Building the Kantorovich potential of three electrons on 8 sites of a kagome lattice

A finite lattice model has three electrons, at most one per site. Along two unit vectors at 60°, the sites are A (1,0), B (2,0), C (3,0), D (0,1), E (2,1), F (1,2), G (2,2), H (0,4). The Coulomb pair energy 36/r is rounded to w = 36, 21, 18, 14, 12, 10, 10 at squared distances r² = 1, 3, 4, 7, 9, 12, 13. The mean occupations are ρ = A 0.95, B 0.45, C 0.25, D 0.5, E 0.3, F 0.25, G 0.15, H 0.15. A plan is a mixture of configurations (lists of occupied sites) with these means, and V is the least mean repulsion of any plan. No quantum state with these occupations has less.

The pair energies are
   B  C  D  E  F  G  H
A 36 18 36 21 18 14 10
B    36 21 36 21 18 10
C       14 36 18 21 10
D          18 21 14 12
E             36 36 14
F                36 21
G                   18

Given any potential u on the sites, call a configuration's repulsion minus its sum of u its net energy. If c is the lowest of the 56 net energies, averaging gives V ≥ c + Σ u_i ρ_i. Start from the Hartree potential Σ_{j≠i} w_ij ρ_j, rounded: u = A 53, B 74, C 60, D 62, E 71, F 61, G 56, H 35. The lowest is BDG, with c = 53 − 74 − 62 − 56 = −139, so V ≥ −139 + 179.85 = 40.85.

If every lowest configuration has at most k electrons in a set S, but ρ(S) > k, raising u on S by δ gains δ(ρ(S) − k), until a fuller configuration ties. Each step scans many sets for an S with a large gain. It lists the configurations that are lowest, then one that ties with them soonest and its present net energy.
1. S = A has ρ = 0.95 but gets none from BDG. ACF has 1 there, at 54 − 53 − 60 − 61 = −120, so δ = 19. Now u = (72, 74, 60, 62, 71, 61, 56, 35), c = −139, V ≥ 58.9.
2. S = AD has ρ = 1.45 but gets 1 from ACF, BDG. ADE has 2 there, at 75 − 72 − 62 − 71 = −130, so δ = 9. Now u = (81, 74, 60, 71, 71, 61, 56, 35), c = −148, V ≥ 62.95.
3. S = ABH has ρ = 1.55 but gets 1 from ACF, ADE, BDG. ABG has 2 there, at 68 − 81 − 74 − 56 = −143, so δ = 5. Now u = (86, 79, 60, 71, 71, 61, 56, 40), c = −153, V ≥ 65.7.
4. S = ABCDH has ρ = 2.3 but gets 2 from ABG, ACF, ADE, BDG. ABH has 3 there, at 56 − 86 − 79 − 40 = −149, so δ = 4. Now u = (90, 83, 64, 75, 71, 61, 56, 44), c = −161, V ≥ 66.9.
5. S = ABDF has ρ = 2.15 but gets 2 from ABG, ABH, ACD, ACF, ADE, BDG. ABF has 3 there, at 75 − 90 − 83 − 61 = −159, so δ = 2. Now u = (92, 85, 64, 77, 71, 63, 56, 44), c = −165, V ≥ 67.2.

The lowest configurations can now be mixed into ρ, and such a plan attains the bound:
probability | configuration | repulsion | sum of u
0.3 | ADE | 36 + 21 + 18 = 75 | 240
0.15 | ABF | 36 + 18 + 21 = 75 | 240
0.15 | ABH | 36 + 10 + 10 = 56 | 221
0.15 | ACD | 18 + 36 + 14 = 68 | 233
0.1 | ABG | 36 + 14 + 18 = 68 | 233
0.1 | ACF | 18 + 18 + 18 = 54 | 219
0.05 | BDG | 21 + 18 + 14 = 53 | 218
Hence V = 0.3·75 + 0.15·75 + 0.15·56 + 0.15·68 + 0.1·68 + 0.1·54 + 0.05·53 = 67.2, which is 22.64 below the mean field, Σ_{i<j} w_ij ρ_i ρ_j ≈ 89.84. Relative to that 22.64, the gap was 116% initially, 37% after step 1, 6.6% after step 3 and 1.3% after step 4.

Other starting points would have given:
trial potential | u, rounded | lowest | V ≥ | gap
zero | 0, 0, 0, 0, 0, 0, 0, 0 | CDH | 36 | 138%
the Fermi–Amaldi potential, 2/3 of Σ_{j≠i} w_ij ρ_j | 35, 49, 40, 41, 47, 41, 37, 23 | BDG | 45.15 | 97%
the potential of ρ less the one unit of charge nearest the site (its own first) | 51, 54, 33, 44, 45, 38, 30, 21 | BDH | 57.65 | 42%